Pairing of 5 active electrons in shells of a circular disc: quasi-spin bounds

Above 13 frozen levels, the model keeps six levels at ε = 0, 0.1, 1.3, 1.7, 2.7, 3 (in model units), with room for 2, 2, 2, 1, 2, 2 time-reversed pairs. Of the 5 electrons, one in level 3 stays unpaired (seniority 1), and its fixed energy 1.3 is left out. With p_j pairs in level j, and S₊ = Σ S_j₊ creating a pair in any state,
H = 0.2 p₂ + 2.6 p₃ + 3.4 p₄ + 5.4 p₅ + 6 p₆ − G S₊S₋, G = 0.15.
Bound the lowest energy E in this sector.

Bounds are rounded outwards (lower ones down, upper ones up), and the terms that go into them to the safe side. Gaps come from the printed numbers, unless stated otherwise.

Blocking leaves Ω = 2, 2, 1, 1, 2, 2 places for 2 pairs. The levels are quasi-spins 1, 1, 1/2, 1/2, 1, 1, with S_j₊S_j₋ = p_j(Ω_j − p_j + 1). The Fermi sea p = (2, 0, 0, 0, 0, 0) gives E ≤ 0 − 0.15·(2·1) = −0.3. The total quasi-spin is ≤ 5, so its Casimir gives S₊S₋ ≤ 2·9 = 18 and E ≥ 0 − 0.15·18 = −2.7. The state φ that attains 18 fills each level to 1/5, and has energy (1/5)·29.2 − 2.7 ≤ 3.140.

Schur complement. The state φ draws 2 of 10 places without replacement, so its energy variance is (2·8/9)·[148.72/10 − (29.2/10)²] ≤ 11.2811. Orthogonal to φ the quasi-spin is ≤ 4, so S₊S₋ ≤ 1·8 and H ≥ 0 − 0.15·8 = −1.2. The lower root of (3.14 − E)(−1.2 − E) = 11.2811 gives E ≥ −3.029.

Cooper pairs as bosons. Since p_j ≥ S_j₊S_j₋/Ω_j, Cauchy–Schwarz shows that each pair has at least the energy z, for any z < 0 with G Σ Ω_j/(2ε_j − z) ≤ 1. At z = −0.6436 that sum is 0.15·(2/0.6436 + 2/0.8436 + 1/3.2436 + 1/4.0436 + 2/6.0436 + 2/6.6436) < 1, so E ≥ 2·(−0.6436) ≥ −1.288.

Two-level pieces. Write H as a sum of five pieces, each with one step of the spectrum and a share of G, so that E is at least the sum of their minima. With q pairs above level k, a piece is tridiagonal in q, for two quasi-spins that Perron–Frobenius makes maximal.
k | piece | quasi-spins | q | lowest ≥
1 | 0.2 q − 0.0165 S₊S₋ | 1, 4 | 0 to 2 | −0.0828
2 | 2.4 q − 0.111 S₊S₋ | 2, 3 | 0 to 2 | −0.8810
3 | 0.8 q − 0.0195 S₊S₋ | 5/2, 5/2 | 0 to 2 | −0.1758
4 | 2 q − 0.0015 S₊S₋ | 3, 2 | 0 to 2 | −0.0151
5 | 0.6 q − 0.0015 S₊S₋ | 4, 1 | 0 to 2 | −0.0212
Piece 1 has diagonal (−0.033, 0.035, 0.169) and off-diagonal −0.0165·(4, √28). Shifted by 0.0828, its pivots are 0.0498, 0.0303, 0.00047 > 0.
Piece 2 has diagonal (−0.666, 1.29, 3.69) and off-diagonal −0.111·(6, √40). Shifted by 0.8810, its pivots are 0.215, 0.108, 0.0055 > 0.
Piece 3 has diagonal (−0.156, 0.605, 1.444) and off-diagonal −0.0195·(√40, √40). Shifted by 0.1758, its pivots are 0.0198, 0.0126, 0.41 > 0.
Summing all five, E ≥ −1.176.

Barta. No off-diagonal element of H is positive, so E is at least the least local energy Hψ/ψ of any ψ > 0. With the amplitude Π x_j^p_j on each placement of the 2 pairs, Hψ/ψ = Σ 2ε_j p_j − G[2 + (Σ p_j/x_j)(Σ (Ω_j − p_j) x_j)]. For x = 1, 0.76282, 0.19493, 0.16113, 0.10644, 0.096825, the five lowest of the 19 fillings p and the highest are
(0, 0, 0, 0, 0, 2): 12 − 0.15·(2 + 20.6559·4.09458) ≥ −0.987
(2, 0, 0, 0, 0, 0): 0 − 0.15·(2 + 2·2.28823) ≥ −0.987
(0, 2, 0, 0, 0, 0): 0.4 − 0.15·(2 + 2.6219·2.76259) ≥ −0.987
(0, 0, 1, 1, 0, 0): 6 − 0.15·(2 + 11.3363·3.93217) ≥ −0.987
(0, 0, 1, 0, 1, 0): 8 − 0.15·(2 + 14.5251·3.98686) ≥ −0.987
(1, 0, 0, 0, 0, 1): 6 − 0.15·(2 + 11.328·3.191405) ≥ 0.277
So E ≥ −0.987.

The projected BCS state (S₁₊ + 0.77 S₂₊ + 0.17 S₃₊ + 0.13 S₄₊ + 0.086 S₅₊ + 0.077 S₆₊)²|blocked⟩/2! has a squared norm of about 3.96, the t² coefficient of (1 + t)² (1 + 0.5929 t)² (1 + 0.0289 t) (1 + 0.0169 t) (1 + 0.007396 t)² (1 + 0.005929 t)². It has ⟨p⟩ ≈ 1.14, 0.799, 0.0236, 0.0138, 0.0122, 0.00975 and, from unrounded values, Σ 2ε_j⟨p_j⟩ ≤ 0.392344 and ⟨S₊S₋⟩ ≥ 8.823238, so E ≤ 0.392344 − 0.15·8.823238 ≤ −0.93114. Barta's least and greatest local energies Hψ/ψ for a converged ψ > 0 (19 components, 10 ms) give −0.93173 ≤ E ≤ −0.93172, with ⟨p⟩ ≈ 1.15, 0.792, 0.0229, 0.0142, 0.0121, 0.00994. That upper bound is a gain of 0.63172 on the sea, of which this projected state misses 0.092%.

The column G = 0.15 gives the gap from each lower bound above to −0.93172, as a share of that gain. The other two use their own gains, and retuned, unrounded bounds.
method | G = 0.0375 | G = 0.15 | G = 0.6 | time
Casimir | 1201% | 280% | 74% | <1 ms
Schur | 3852% | 332% | 28% | <1 ms
bosons | 199% | 56% | 24% | 90 ms
two-level pieces | 189% | 39% | 6.8% | 0.2 s
Barta | 36% | 8.8% | 2.6% | 40 ms